Bounds at every coupling for a quadratic-plus-octic potential in four dimensions

A particle in four dimensions has H = −∇² + V with V = −2r² + gr⁸ (ħ²/2m = 1). E₀ is its lowest energy with angular momentum ℓ = 2. Enclose E₀ for every g > 0 between two values of a single function.

Bounds are rounded outwards (lower ones down, upper ones up). Percentage gaps come from the rounded numbers as printed.

Writing ψ = r²Yf(r), with Y a spherical harmonic, makes f a radial function in 8 dimensions, with ∇²f = f″ + 7f′/r and weight r⁷.

With s = √⟨r²⟩, the uncertainty principle puts the kinetic energy at or above 16/s², and ⟨r⁸⟩ ≥ s⁸. So E₀ ≥ ε(g), the minimum of Φ(s) = gs⁸ − 2s² + 16/s². Setting Φ′ = 0 gives
  g = 1/(2s⁶) + 4/s¹⁰ and ε = 20/s² − 3s²/2
which is the global minimum, as Φ(t) − ε = (t² − s²)²[16/s⁴ + g(t⁶ + 2s²t⁴ + 3s⁴t²)]/t².

The state f = e^(−ar²/2) with a = 4/s² saturates the first inequality, but has ⟨r⁸⟩ = 840/a⁴ = 105s⁸/32. So ε(g) ≤ E₀ ≤ ε(105g/32), and as g → ∞ the ratio of the bounds tends to (105/32)^(1/5) ≈ 1.27. At g = 1/10, 1 and 10, Φ is least near s = 1.522, 1.173 and 0.9203, and at 105/32 times those couplings near 1.327, 1.034 and 0.8146.

At three couplings, the last bounds on E₀ and their gap as a share of the kinetic energy are
g | lower | upper | numerical (uncertified) | kinetic energy (uncertified) | gap
1/10 | 5.1 | 8.8 | 7.8 | 8.63 | 43%
1 | 12.4 | 17.2 | 16.1 | 14.3 | 34%
10 | 22.3 | 29.2 | 27.7 | 23.0 | 30%